Local-energy lower bounds in the ¹S sector of charges −1, −1, +3 with masses 1, 1, 1

Particles 1, 2 and 3 have charges −1, −1, +3 and masses 1, 1, 1, and move in continuous space. The first two are identical, with spin ½. With ħ = 1,
H = p₁²/2 + p₂²/2 + p₃²/2 − 3/r₁ − 3/r₂ + 1/r₁₂,
where r₁ and r₂ are measured from particle 3 and p₃ = −p₁ − p₂.
The ¹S sector has L = 0, even parity and symmetry in the positions of 1 and 2. Its continuum starts at E∞ = −2.25, the 1s energy of the pair (1, 3), whose reduced mass is 0.5. Bound the bottom E₁ of its spectrum from below without knowing any higher level, with gaps relative to the binding energy B = E∞ − E₁.

Bounds and the final range are rounded outwards (lower ends down, upper ends up). Gaps come from the printed numbers.

Barta's inequality. Take φ = exp(−S), which needn't be normalizable. Writing ψ = φf gives ⟨H⟩ = ∫ |φ|² Σᵢ|∇ᵢf|²/(2mᵢ) + ⟨Hφ/φ⟩, so E₁ is at least the infimum of the local energy Hφ/φ = V + Σᵢ(ΔᵢS − |∇ᵢS|²)/(2mᵢ). The poles of the potential V cancel if S's slope in each distance is exactly that pair's reduced mass times its attraction, here 0.5 × 3 and −0.5 × 1. That gives S₀ = 1.5r₁ + 1.5r₂ − 0.5r₁₂ and, with θᵢ the angle at particle i,
Hφ/φ = −4.75 + 0.75 cos θ₁ + 0.75 cos θ₂ − 2.25 cos θ₃.
This is least on a straight line, since a stationary triangle would need all three cosines' coefficients to share a strict sign. With particle 1, 2 or 3 in the middle it is −7, −7 or −1, so E₁ ≥ −7. Dropping the repulsion and p₃² gives −9, which is worse. From above, 154 Hylleraas terms give E₁ ≤ −3.73507, which sets the scale B ≈ 1.485.

Cubic corrections. Take S = S₀ + P/(ℓ² + r₁² + r₂²) with ℓ = 2, where the cubic P leaves those slopes unchanged wherever two particles meet. Hφ/φ is concave in P, so the best P solves a convex problem. Its terms were dropped one at a time, always the one least missed on a sample of triangles. The table admits them in the reverse order, and gives the best bound so far:
term added | E₁ ≥ | gap/B
r₁₂² | −7 | 2.2
(r₁³ + r₂³) | −5.48 | 1.2
(r₁ + r₂)(r₁r₂ − r₁₂²) | −5.15 | 0.95
[r₁r₂(r₁ + r₂ − r₁₂) + r₁₂(r₁² + r₂²)/2] | −5.13 | 0.94
r₁₂³ | −4.723 | 0.67
(r₁² + r₂²) | −4.643 | 0.61
With all the terms, ℓ = 0.3 gives −5.27, ℓ = 0.7 gives −4.91 and ℓ = 5 gives −5.16.

Certificates. Clearing denominators turns Hφ/φ − E into a polynomial of degree 11, and its Bernstein coefficients are checked to be nonnegative on boxes of size and shape that cover all triangles, however large. With P's coefficients rounded, which can cost a little,
P = 1.7r₁₂² − 0.72(r₁³ + r₂³) proves E₁ ≥ −5.53;
P = 1.6r₁₂² − 0.4(r₁³ + r₂³) − 0.096(r₁ + r₂)(r₁r₂ − r₁₂²) proves E₁ ≥ −5.19;
P = 0.32(r₁² + r₂²) + 1.6r₁₂² − 0.79(r₁³ + r₂³) − 0.41r₁₂³ − 0.6(r₁ + r₂)(r₁r₂ − r₁₂²) + 0.8[r₁r₂(r₁ + r₂ − r₁₂) + r₁₂(r₁² + r₂²)/2] proves E₁ ≥ −4.693. On a few triangles, the local energy of S₀ compares as follows with that for the last P, whose three parts use the unrounded slopes:
r₁, r₂, r₁₂ | Hφ/φ for S₀ | S's three slopes | V | terms linear in S | quadratic term | Hφ/φ
0.7, 1.4, 0.7 | −7.00 | 1.49, 1.09, 0.0577 | −5.000 | 6.094 | −5.017 | −3.923
0.7, 3.5, 2.8 | −7.00 | 1.55, 0.518, 0.490 | −4.79 | 5.13 | −3.20 | −2.86
1.4, 2.1, 2.8 | −3.02 | 1.24, 0.785, 0.587 | −3.21 | 2.11 | −3.17 | −4.27
1.4, 7, 7 | −4.17 | 1.62, 0.503, 0.323 | −2.4286 | 2.5152 | −3.2619 | −3.1753
2.8, 3.5, 0.7 | −7.00 | 1.35, 1.00, −0.204 | −0.50 | 1.13 | −4.30 | −3.67
4.2, 5.6, 7 | −3.70 | 1.18, 0.730, 0.353 | −1.107 | 0.605 | −2.501 | −3.003

What holds the cubic bound down at ℓ = 2. The dual optimum (uncertified) is a distribution over the triangles where Hφ/φ is least, here with r₁ ≤ r₂. Each row merges nearby triangles and shows the heaviest:
weight | r₁, r₂, r₁₂
45% | 1.27, 1.27, 2.07
35% | 0.528, 0.528, ≈ 0 (flat)
14% | infinitely large, as ≈ 0 : 1.00 : 1.00 (flat)
3% | ≈ 0, 1.02, 1.02 (flat)
3% | infinitely large, as 1.00 : 1.00 : ≈ 0 (flat)
< 1% | all others

Higher degrees. Take S = S₀ + P/(ℓ² + r₁² + r₂²)ⁿ, with P of degree 2n + 1 and ℓ from a coarse scan:
n | coefficients | ℓ | E₁ ≥ | gap/B | seconds
1 | 6 | 2 | −4.643 | 0.61 | 0.3
2 | 23 | 1 | −3.877 | 0.096 | 3
3 | 55 | 1 | −3.7603 | 0.017 | 10
4 | 106 | 1 | −3.73987 | 0.0032 | 40
So −3.73987 ≤ E₁ ≤ −3.73507. The binding energy lies between 1.48507 and 1.48987.